Keeping one direction of a positive remainder for a quadratic-plus-quartic potential on the half-line

(a) A particle on the half-line x > 0, with ψ(0) = 0, has H = −d²/dx² + V with V = x⁴/2 − x²/4 (ħ²/2m = 1). E₀ is its lowest energy. Compare V with a solvable potential, then improve that bound by the Cauchy–Schwarz inequality.
(b) As in (a), with V = x⁴/2 − x²/2.
(c) As in (a), with V = x⁴/2 − x².

Bounds are rounded outwards (lower ones down, upper ones up). Percentages come from the rounded numbers as printed.

(a) Writing ψ = xf(x) makes f a radial function in 3 dimensions, with ∇²f = f″ + 2f′/x and weight x².

With the harmonic potential V₀ = 9x²/4, H₀ has levels eₙ = (3/2)(4n + 3). It has φ = e^(−3x²/4) at energy e₀ = 9/2 and a gap Δ = 6 above it. The remainder P = V − V₀ + 25/8 is nonnegative,
  V − V₀ + 25/8 = x⁴/2 − 5x²/2 + 25/8 = (1/2)(x² − 5/2)² ≥ 0
and dropping it gives E₀ ≥ 9/2 − 25/8 = 11/8.

Keep instead P ≥ |Pφ⟩⟨Pφ|/⟨P⟩ and H₀ ≥ e₀ + Δ(1 − |φ⟩⟨φ|). Their sum exceeds e₀ by at least the lower eigenvalue δ of a 2 × 2 matrix on the span of φ and Pφ, with trace Δ + ⟨P²⟩/⟨P⟩ and determinant Δ⟨P⟩. Averaging over the normalized φ², ⟨xⁿ⁺²⟩/⟨xⁿ⟩ = (n + 3)/3, so ⟨x²⟩ = 1, ⟨x⁴⟩ = 5/3, ⟨x⁶⟩ = 35/9 and ⟨x⁸⟩ = 35/3. Then
  ⟨P⟩ = ⟨x⁴/2 − 5x²/2 + 25/8⟩ = 5/6 − 5/2 + 25/8 = 35/24
  ⟨P²⟩ = ⟨x⁸/4 − 5x⁶/2 + 75x⁴/8 − 125x²/8 + 625/64⟩ = 35/12 − 175/18 + 125/8 − 125/8 + 625/64 = 1705/576
  trace = 6 + (1705/576)/(35/24) = 1349/168 and determinant = 35/4
so E₀ ≥ 11/8 + δ = 11/8 + 1349/336 − √((1349/336)² − 35/4) > 2.675. From above, φ itself gives E₀ ≤ 11/8 + 35/24 = 17/6 < 2.834.

Take f = (1 + 2x²/3)φ with φ = e^(−x²), so that f′/φ = −4x³/3 − 2x/3. Averaging over the normalized φ², ⟨xⁿ⁺²⟩/⟨xⁿ⟩ = (n + 3)/4, so ⟨x²⟩ = 3/4, ⟨x⁴⟩ = 15/16, ⟨x⁶⟩ = 105/64 and ⟨x⁸⟩ = 945/256. Then
  norm = ⟨4x⁴/9 + 4x²/3 + 1⟩ = 5/12 + 1 + 1 = 29/12
  kinetic = ⟨16x⁶/9 + 16x⁴/9 + 4x²/9⟩ = 35/12 + 5/3 + 1/3 = 59/12
  potential = ⟨2x⁸/9 + 5x⁶/9 + x⁴/6 − x²/4⟩ = 105/128 + 175/192 + 5/32 − 3/16 = 653/384
and E₀ ≤ (59/12 + 653/384)/(29/12) = 2541/928 < 2.739.

So 2.675 ≤ E₀ ≤ 2.739, a gap of 2.3% of the zero-point energy (2.76). Numerically (uncertified) E₀ ≈ 2.7243. On the same scale the lower bounds 1.375 and 2.675 miss it by 49% and 1.8%, and the upper bounds 2.834 and 2.739 by 4.0% and 0.53%. The projection recovers 96% of what dropping P lost.

(b) With the harmonic potential V₀ = 9x²/4, H₀ has levels eₙ = (3/2)(4n + 3). It has φ = e^(−3x²/4) at energy e₀ = 9/2 and a gap Δ = 6 above it. The remainder P = V − V₀ + 121/32 is nonnegative,
  V − V₀ + 121/32 = x⁴/2 − 11x²/4 + 121/32 = (1/2)(x² − 11/4)² ≥ 0
and dropping it gives E₀ ≥ 9/2 − 121/32 = 23/32.

Averaging over the normalized φ², ⟨xⁿ⁺²⟩/⟨xⁿ⟩ = (n + 3)/3, so ⟨x²⟩ = 1, ⟨x⁴⟩ = 5/3, ⟨x⁶⟩ = 35/9 and ⟨x⁸⟩ = 35/3. Then
  ⟨P⟩ = ⟨x⁴/2 − 11x²/4 + 121/32⟩ = 5/6 − 11/4 + 121/32 = 179/96
  ⟨P²⟩ = ⟨x⁸/4 − 11x⁶/4 + 363x⁴/32 − 1331x²/64 + 14641/1024⟩ = 35/12 − 385/36 + 605/32 − 1331/64 + 14641/1024 = 42665/9216
  trace = 6 + (42665/9216)/(179/96) = 145769/17184 and determinant = 179/16
so E₀ ≥ 23/32 + δ = 23/32 + 145769/34368 − √((145769/34368)² − 179/16) > 2.352. From above, φ itself gives E₀ ≤ 23/32 + 179/96 = 31/12 < 2.584.

Take f = (1 + x²)φ with φ = e^(−x²), so that f′/φ = −2x³. Averaging over the normalized φ², ⟨xⁿ⁺²⟩/⟨xⁿ⟩ = (n + 3)/4, so ⟨x²⟩ = 3/4, ⟨x⁴⟩ = 15/16, ⟨x⁶⟩ = 105/64 and ⟨x⁸⟩ = 945/256. Then
  norm = ⟨x⁴ + 2x² + 1⟩ = 15/16 + 3/2 + 1 = 55/16
  kinetic = ⟨4x⁶⟩ = 105/16
  potential = ⟨x⁸/2 + x⁶/2 − x⁴/2 − x²/2⟩ = 945/512 + 105/128 − 15/32 − 3/8 = 933/512
and E₀ ≤ (105/16 + 933/512)/(55/16) = 4293/1760 < 2.440.

So 2.352 ≤ E₀ ≤ 2.440, a gap of 3.5% of the zero-point energy (2.54). Numerically (uncertified) E₀ ≈ 2.4167. On the same scale the lower bounds 0.718 and 2.352 miss it by 67% and 2.5%, and the upper bounds 2.584 and 2.440 by 6.6% and 0.92%. The projection recovers 96% of what dropping P lost.

(c) With the harmonic potential V₀ = 9x²/4, H₀ has levels eₙ = (3/2)(4n + 3). It has φ = e^(−3x²/4) at energy e₀ = 9/2 and a gap Δ = 6 above it. The remainder P = V − V₀ + 169/32 is nonnegative,
  V − V₀ + 169/32 = x⁴/2 − 13x²/4 + 169/32 = (1/2)(x² − 13/4)² ≥ 0
and dropping it gives E₀ ≥ 9/2 − 169/32 = −25/32.

Averaging over the normalized φ², ⟨xⁿ⁺²⟩/⟨xⁿ⟩ = (n + 3)/3, so ⟨x²⟩ = 1, ⟨x⁴⟩ = 5/3, ⟨x⁶⟩ = 35/9 and ⟨x⁸⟩ = 35/3. Then
  ⟨P⟩ = ⟨x⁴/2 − 13x²/4 + 169/32⟩ = 5/6 − 13/4 + 169/32 = 275/96
  ⟨P²⟩ = ⟨x⁸/4 − 13x⁶/4 + 507x⁴/32 − 2197x²/64 + 28561/1024⟩ = 35/12 − 455/36 + 845/32 − 2197/64 + 28561/1024 = 94441/9216
  trace = 6 + (94441/9216)/(275/96) = 252841/26400 and determinant = 275/16
so E₀ ≥ −25/32 + δ = −25/32 + 252841/52800 − √((252841/52800)² − 275/16) > 1.610. From above, φ itself gives E₀ ≤ −25/32 + 275/96 = 25/12 < 2.084.

Take f = (1 + x²/2)φ with φ = e^(−3x²/4), so that f′/φ = −3x³/4 − x/2. With the same moments,
  norm = ⟨x⁴/4 + x² + 1⟩ = 5/12 + 1 + 1 = 29/12
  kinetic = ⟨9x⁶/16 + 3x⁴/4 + x²/4⟩ = 35/16 + 5/4 + 1/4 = 59/16
  potential = ⟨x⁸/8 + x⁶/4 − x⁴/2 − x²⟩ = 35/24 + 35/36 − 5/6 − 1 = 43/72
and E₀ ≤ (59/16 + 43/72)/(29/12) = 617/348 < 1.773.

So 1.610 ≤ E₀ ≤ 1.773, a gap of 7.3% of the zero-point energy (2.24). Numerically (uncertified) E₀ ≈ 1.7445. On the same scale the lower bounds −0.782 and 1.610 miss it by 113% and 6.0%, and the upper bounds 2.084 and 1.773 by 15% and 1.3%. The projection recovers 95% of what dropping P lost.